The scattering length of the potential e^(−r) − e^(−8r) in the s wave, bounded by its Born series

In the continuum in three dimensions, H = −∇² + g v(r) (ħ = 1, mass ½), with v(r) = e^(−r) − e^(−8r). At zero energy and ℓ = 0 the radial function R approaches 1 − a/r. How tightly do N Born terms confine a at g = 40 and g = −0.87, and what changes with v multiplied by e^(−r)?

Bounds are rounded outwards (lower ones down, upper ones up), as is the limit on the eigenvalues x, but coefficients in formulas go to the nearest. Percentages, except shares of μ, come from the printed numbers.

Expand r R = Σ(−g)ⁿfₙ from the free solution f₀ = r. Later orders are bounded and solve −fₙ₊₁″ = v fₙ with fₙ₊₁(0) = 0. Then a = m₀g − m₁g² + m₂g³ − …, with mₙ = fₙ₊₁(∞).

v f₀ = r e^(−r) − r e^(−8r)
f₁ = 511/256 − (2 + r)e^(−r) + (1/256 + r/64)e^(−8r)
m₀ = 511/256 ≈ 1.996094
v f₁ = 511e^(−r)/256 − (2 + r)e^(−2r) − 511e^(−8r)/256 + (513/256 + 65r/64)e^(−9r) − (1/256 + r/64)e^(−16r)
f₂ = 118713917/95551488 − 511e^(−r)/256 + (3/4 + r/4)e^(−2r) + 511e^(−8r)/16384 − (5137/186624 + 65r/5184)e^(−9r) + (3/131072 + r/16384)e^(−16r)
m₁ ≈ 1.242408
m₂ ≈ 0.8425300, m₃ ≈ 0.5782547, m₄ ≈ 0.3976837, m₅ ≈ 0.2736000, m₆ ≈ 0.1882451

These are moments of a positive measure μ on the eigenvalues x of the Birman–Schwinger kernel K = √v (−∇²)⁻¹ √v, and a = ∫ g dμ/(1 + gx). Here Tr K = 63/64 ≈ 0.98438 and Tr K² = 327761/663552 ≈ 0.49395, which exceeds each x², so 0 < x < 1/1.42. For g > −1.42, Jensen's inequality for dμ shows that (511g/256)/(1 + 0.622420g) is below a for repulsion and above it for attraction. For x dμ it gives a ≤ 511g/256 − 1.24241g²/(1 + 0.678143g). For (1 − 1.42x)dμ, whose mean is (m₁ − 1.42m₂)/(m₀ − 1.42m₁) ≈ 0.198448, it gives a ≥ 0.322854g/(1 + 0.198448g) + 1.67324g/(1 + 50g/71). With m₀m₂ − m₁² ≈ 0.13819, m₀m₃ − m₁m₂ ≈ 0.10748 and m₁m₃ − m₂² ≈ 0.0085712, the two-point Gauss rule sharpens the first formula to (511g/256 + 0.310140g²)/(1 + 0.777793g + 0.0620243g²). Decimals are shown rounded, while these formulas, the Born sums and the bounds use unrounded ones. The tables use such rules for N moments, fixing nodes at the ends of the range as needed (Radau, Lobatto), and gaps are relative to a as found by direct integration.

At g = 40 the series diverges, its radius being below m₀/m₁ ≈ 1.607:
N | Born sum | lower | upper | gap
1 | 79.84 | 2.73 | 79.9 | 1590%
2 | −1908 | 3.08 | 11.70 | 178%
3 | 52010 | 3.73 | 9.17 | 112%
4 | −1428000 | 4.38 | 8.07 | 76%
5 | 3.929×10⁷ | 4.42 | 5.26 | 17%
6 | −1.081×10⁹ | 4.775 | 5.22 | 9.2%
7 | 2.976×10¹⁰ | 4.780 | 4.876 | 2.0%
Direct integration (uncertified) gives 4.843, so the upper bound has 87% of the slack at N = 4.

At g = −0.87 the sector has no bound state, since 0.87 < 1.42:
N | Born sum | lower | upper | gap
1 | −1.737 | −4.49 | −1.73 | 68%
2 | −2.677 | −4.17 | −3.78 | 9.6%
3 | −3.232 | −4.098 | −4.030 | 1.7%
4 | −3.563 | −4.072 | −4.05615 | 0.39%
5 | −3.761 | −4.05777 | −4.056819 | 0.023%
6 | −3.880 | −4.056877 | −4.05684247 | 0.00085%
Direct integration (uncertified) gives −4.05684279, so the four-term sum misses by 12% and the Gauss rule by 0.017%.

With v multiplied by e^(−r):
v f₀ = r e^(−2r) − r e^(−9r)
f₁ = 721/2916 − (1/4 + r/4)e^(−2r) + (2/729 + r/81)e^(−9r)
m₀ = 721/2916 ≈ 0.2472565
m₁ ≈ 0.03779438, m₂ ≈ 0.006278194, m₃ ≈ 0.001054746
Now Tr K = 77/324 ≈ 0.23765, so 0 < x < 1/4.2. For g > −4.2, 0.193328g/(1 + 0.129078g) + 0.0539281g/(1 + 5g/21) ≤ a ≤ 721g/2916 − 0.0377944g²/(1 + 0.166115g). At g = 40 that is 1.45 ≤ a ≤ 1.98, around the integrated 1.728, a gap of 31% instead of 112%. The Gauss rule (721g/2916 + 0.00912352g²)/(1 + 0.189754g + 0.00361340g²) gives a ≥ 1.703. Numerically, the largest x is 1/5.939 instead of 1/1.453, and its share of μ 89% again.